Is Seidl's plan optimal for three particles with a Lorentzian repulsion?

On a continuous line, the unit cells from x = 0 to 10 have constant densities ρ = A 0.1, B 0.3, C 0.4, D 0.5, E 0.3, F 0.1, G 0.1, H 0.3, J 0.4, K 0.5. Pairs at distance d repel with w = 25/(d² + 25). V is the least mean repulsion of any plan, a joint distribution of the 3 positions with density ρ.

Bounds on V are rounded outwards (lower ones down, upper ones up), and percentages come from the printed numbers. Numbers after “at least” are rounded down, and those after “within” up.

With ∫xρ = 16.2 and ∫x²ρ = 113.80, the mean d² of a pair is at most (113.80 − 262.44/3) ≈ 26.3, which would need a fixed centre of mass. As w is falling and convex in d², V ≥ 1.461.

The running totals of ρ are 0.1, 0.4, 0.8, 1.3, 1.6, 1.7, 1.8, 2.1, 2.5, 3. Seidl's plan puts particles where they reach t, t + 1 and t + 2, for t uniform in (0, 1), moving linearly through
t | positions | repulsion, at the unrounded positions
0 | 0, 3.4, 7.67 | 1.561
0.1 | 1, 3.6, 8 | 1.689
0.3 | 1.67, 4, 8.5 | 1.722
0.4 | 2, 4.33, 8.75 | 1.737
0.5 | 2.25, 4.67, 9 | 1.736
0.6 | 2.5, 5, 9.2 | 1.744
0.7 | 2.75, 6, 9.4 | 1.748
0.8 | 3, 7, 9.6 | 1.762
1 | 3.4, 7.67, 10 | 1.764
Integrating over t gives V ≤ 1.7266468. The plan would be optimal if w were convex in d, but w is concave below d ≈ 2.89. The tangent at d = 5 stays under w down to 0, and using it on that stretch makes w convex and gives V ≥ 1.6724135. The two differ because neighbours come within 2.34.

A plan on cell centres becomes a continuous one, with the same distances, when all particles slide together across their cells. This one gives V ≤ 1.7261:
probability | cells | d | repulsion, rounded
0.1 | AEJ | 4, 8, 4 | 0.6098 + 0.2809 + 0.6098 = 1.5005
0.2 | BEJ | 3, 7, 4 | 0.7353 + 0.3378 + 0.6098 = 1.6829
0.1 | BFK | 4, 8, 4 | 0.6098 + 0.2809 + 0.6098 = 1.5005
0.1 | CDJ | 1, 6, 5 | 0.9615 + 0.4098 + 0.5000 = 1.8713
0.1 | CGK | 4, 7, 3 | 0.6098 + 0.3378 + 0.7353 = 1.6829
0.1 | CHH | 5, 5, 0 | 0.5000 + 0.5000 + 1.0000 = 2.0000
0.1 | CHK | 5, 7, 2 | 0.5000 + 0.3378 + 0.8621 = 1.6999
0.2 | DDK | 0, 6, 6 | 1.0000 + 0.4098 + 0.4098 = 1.8196

For a lower bound, take any plan and round each coordinate up or down at random, independently and without bias, to a mesh of spacing h. That adds a variance of h²/6 on average, so if w″ ≤ κ the repulsion rises by at most κh²/6 for each pair, or κh²/2 in all. Here w″ peaks at d² = 25, and κ = 0.02 suffices. Whatever the plan, each cell's weight goes equally to its ends, giving node occupations m. So for any potential u on the nodes, the rounded plan costs at least the mesh bound, Σmu + min(repulsion − Σu), minimized over all their configurations. For h = 1, with an optimal u rounded:
x = 0, 1, 2, 3, 4, 5, 6, 7, 8, 9, 10: m = 0.05, 0.2, 0.35, 0.45, 0.4, 0.2, 0.1, 0.2, 0.35, 0.45, 0.25; u = 0, 0.1825, 0.365, 0.5453, 0.597, 0.5888, 0.5888, 0.591, 0.5513, 0.377, 0.1945
Rounded down, Σmu is 1.35450 and the minimum is 0.35207, with particles at 2, 8 and 8.

Finer meshes, with upper bounds from sliding plans across cells of side h (the best of which stands for V in gap/V), give
h | nodes | mesh bound | κh²/2, rounded up | V ≥ | V ≤ | gap/V | time
1 | 11 | 1.7065 | 0.0100 | 1.6965 | 1.7261 | 1.7% | 0.01 s
1/2 | 21 | 1.7121 | 0.0025 | 1.7096 | 1.7169 | 0.43% | 0.01 s
1/4 | 41 | 1.71314 | 0.00063 | 1.71251 | 1.71441 | 0.11% | 0.03 s
1/8 | 81 | 1.71347 | 0.00016 | 1.71331 | 1.71378 | 0.027% | 0.07 s
1/16 | 161 | 1.713545 | 0.000040 | 1.713505 | 1.713635 | 0.0076% | 0.4 s
1/32 | 321 | 1.7135758 | 0.0000098 | 1.7135660 | 1.7135934 | 0.0016% | 3 s

In the finest mesh plan, particles can coincide, and the centre of mass has variance 0.46, against 0.91 in Seidl's. A particle's mean distance to its nearest neighbour, by its cell, is (uncertified)
cell | A | B | C | D | E | F | G | H | J | K
Seidl's plan | 3.00 | 2.42 | 2.83 | 3.24 | 2.39 | 2.88 | 2.99 | 3.09 | 4.43 | 3.20
mesh plan | 3.52 | 3.19 | 3.99 | 0.78 | 3.19 | 3.47 | 3.23 | 1.04 | 4.17 | 4.21

The best of these bounds are 1.7135660 ≤ V ≤ 1.7135934, so Seidl's plan is too high by at least 0.76%. Changing the range in w = s/(d² + s), and taking the better of the mesh h = 1/16 and the bounds from Seidl's plan:
s | V ≥ | V ≤ | Seidl's plan | which is
2.25 | 0.4160 | 0.4161 | 0.4161 | optimal, as the tangent at d = 1.5 leaves w unchanged at all its distances
9 | 1.07771 | 1.07785 | 1.07785 | within 0.013%, but not proved optimal
64 | 2.2307 | 2.2308 | 2.2693 | too high by at least 1.7%
225 | 2.7018 | 2.7020 | 2.7275 | too high by at least 0.94%